Critical couplings of the tail 1/r⁶ with interior 3, from Birman–Schwinger traces

In the continuum in three dimensions, H = −∇² − g v(r) (ħ = 1, mass ½), with v(r) = 3 for r < 1 and v(r) = 1/r⁶ beyond. Bound states with ℓ = 3 appear at couplings g₁ < g₂ < …. Bound the first two from the sums Tₙ = Σⱼ gⱼ⁻ⁿ, then repeat for ℓ = 4 and for ℓ = 5.

Bounds are rounded outwards (lower ones down, upper ones up). Percentages come from the printed numbers.

At zero energy and r < 1 the radial function is r³f, with f″ + 8f′/r = −g v f and f(0) = 1, and for r > 1 the decaying radial function is h/r⁴, with h″ − 6h′/r = −g v h and h(∞) = 1. They match when the Jost function D(g) = f h + (f′h − f h′)/7, at r = 1, vanishes. In f = Σ(−g)ⁿfₙ and h = Σ(−g)ⁿhₙ, each order multiplies by v and then turns r^p into r^(p+2)/((p + 2)(p + 9)) inside, and r^(−p) into r^(2−p)/((p − 2)(p + 5)) outside. With D = Σ(−g)ⁿdₙ:

f₁ = r²/6 and h₁ = 1/(44r⁴), so at r = 1, f₁ = 1/6, f₁′ = 1/3, h₁′ = −1/11
d₁ = 3/14 + 1/28 = 1/4 = 0.25
f₂ = r⁴/88 and h₂ = 1/(5280r⁸), so at r = 1, f₂ = 1/88, f₂′ = 1/22, h₂′ = −1/660
d₂ = 1/56 + 13/1848 + 1/2464 = 17/672 ≈ 0.02529762
f₃ = r⁶/2288 and h₃ = 1/(1203840r¹²), so at r = 1, f₃ = 1/2288, f₃′ = 3/1144, h₃′ = −1/100320
d₃ = 1/1232 + 15/27104 + 17/221760 + 1/443520 = 1409/975744 ≈ 0.001444026
d₄ = 18199/338257920, d₅ ≈ 1.423030×10⁻⁶, d₆ ≈ 2.823147×10⁻⁸

Decimals are shown rounded, and later steps use unrounded values. D is the determinant Π(1 − g/gⱼ) of a positive kernel, so T₁ = d₁, T₂ = d₁T₁ − 2d₂, and so on by Newton's identities:

T₂ = 1/16 − 17/336 = 1/84 ≈ 0.01190476
T₃ = 1/336 − 17/2688 + 1409/325248 = 5/5082 ≈ 0.0009838646
T₄ = 5/20328 − 17/56448 + 1409/3902976 − 18199/84564480 = 419/4624620 ≈ 0.00009060204
T₅ ≈ 8.616482×10⁻⁶, T₆ ≈ 8.286979×10⁻⁷

Positivity means Tₙ^(−1/n) < g₁ < Tₙ₋₁/Tₙ. By Bonferroni's inequalities, the first zero of D cut off at order n is a lower bound for odd n and an upper one for even n. A validated node count gives 10.32589 < g₁ < 10.32590, and brackets give each printed bound's relative error, from the middle of that interval.

n | Tₙ^(−1/n) | Tₙ₋₁/Tₙ | zero at order n
1 | 4.0 (61%) | none | 4.0 (61%)
2 | 9.1 (12%) | 21.0 (103%) | none
3 | 10.05 (2.7%) | 12.1 (17%) | 6.9 (33%)
4 | 10.249 (0.74%) | 10.86 (5.2%) | none
5 | 10.302 (0.23%) | 10.52 (1.9%) | 9.44 (8.6%)
6 | 10.3181 (0.075%) | 10.398 (0.70%) | 10.74 (4.0%)

Four traces also define a 2×2 Ritz problem, (T₁ − gT₂)(T₃ − gT₄) = (T₂ − gT₃)², or g² − (514129/5199)g + 4899895/5199 = 0. Its roots G₁ ≈ 10.685 and G₂ ≈ 88.205 give g₁ ≤ 10.69, 1.5 times closer than T₃/T₄, and g₂ ≤ 88.3. Taking G₂⁻⁴ ≈ 1.6521×10⁻⁸ out of T₄ raises that trace's bound from 10.24980 to g₁ ≥ 10.25027, which removes 0.62% of its error. Taking G₁⁻³ ≈ 0.00081974 out of T₃ gives g₂ ≥ 18.2, which is 29% below the node count's g₂ ≈ 25.516.

For ℓ = 4, the divisors are (p + 2)(p + 11) and (p − 2)(p + 7), and D = f h + (f′h − f h′)/9:
f₁ = 3r²/22 and h₁ = 1/(52r⁴), so at r = 1, f₁ = 3/22, f₁′ = 3/11, h₁′ = −1/13
d₁ = 1/6 + 1/36 = 7/36 ≈ 0.1944444
f₂ = 9r⁴/1144 and h₂ = 1/(7072r⁸), so at r = 1, f₂ = 9/1144, f₂′ = 9/286, h₂′ = −1/884
d₂ = 1/88 + 5/1144 + 1/3744 = 659/41184 ≈ 0.01600136
f₃ = 3r⁶/11440 and h₃ = 1/(1782144r¹²), so at r = 1, f₃ = 3/11440, f₃′ = 9/5720, h₃′ = −1/148512
d₃ = 1/2288 + 17/59488 + 19/466752 + 1/763776 = 83537/109219968 ≈ 0.0007648510
d₄ ≈ 0.00002436810
T₂ = 49/1296 − 659/20592 = 269/46332 ≈ 0.005805922
T₃ = 1883/1667952 − 4613/1482624 + 83537/36406656 = 14381/46077174 ≈ 0.0003121068
T₄ ≈ 0.00006068744 − 0.00009290265 + 0.00014872102 − 0.00009747239 ≈ 0.00001903342
Then g² − 144.2341g + 2060.088 = 0, so 15.14 ≤ g₁ ≤ 16.08 and, from T₃, 24.1 ≤ g₂ ≤ 128.2.

For ℓ = 5, the divisors are (p + 2)(p + 13) and (p − 2)(p + 9), and D = f h + (f′h − f h′)/11:
f₁ = 3r²/26 and h₁ = 1/(60r⁴), so at r = 1, f₁ = 3/26, f₁′ = 3/13, h₁′ = −1/15
d₁ = 3/22 + 1/44 = 7/44 ≈ 0.1590909
f₂ = 3r⁴/520 and h₂ = 1/(9120r⁸), so at r = 1, f₂ = 3/520, f₂′ = 3/130, h₂′ = −1/1140
d₂ = 9/1144 + 17/5720 + 1/5280 = 757/68640 ≈ 0.01102855
f₃ = 3r⁶/17680 and h₃ = 1/(2517120r¹²), so at r = 1, f₃ = 3/17680, f₃′ = 9/8840, h₃′ = −1/209760
d₃ = 3/11440 + 19/114400 + 21/869440 + 1/1203840 = 35471/78249600 ≈ 0.0004533058
d₄ ≈ 0.00001261280
T₂ = 49/1936 − 757/34320 = 307/94380 ≈ 0.003252808
T₃ = 2149/4152720 − 5299/3020160 + 35471/26083200 = 6059/49313550 ≈ 0.0001228668
T₄ ≈ 0.000019546997 − 0.000035873769 + 0.000072116837 − 0.000050451195 ≈ 5.338870×10⁻⁶
Then g² − 198.1022g + 3949.783 = 0, so 20.80 ≤ g₁ ≤ 22.5 and, from T₃, 30.5 ≤ g₂ ≤ 176.

In these two cases node counts give g₁ ≈ 15.320 and 21.155, and g₂ ≈ 33.830 and 43.058, so g₂/g₁ goes from 2.47 to 2.21 and 2.04. Bargmann's 1/T₁ now falls short of g₁ by 66% and 70%, and T₂^(−1/2) by 14% and 17%. These intervals don't order the second ℓ = 3 level and the first ℓ = 5 level, which the node count puts at g ≈ 25.516 and 21.155.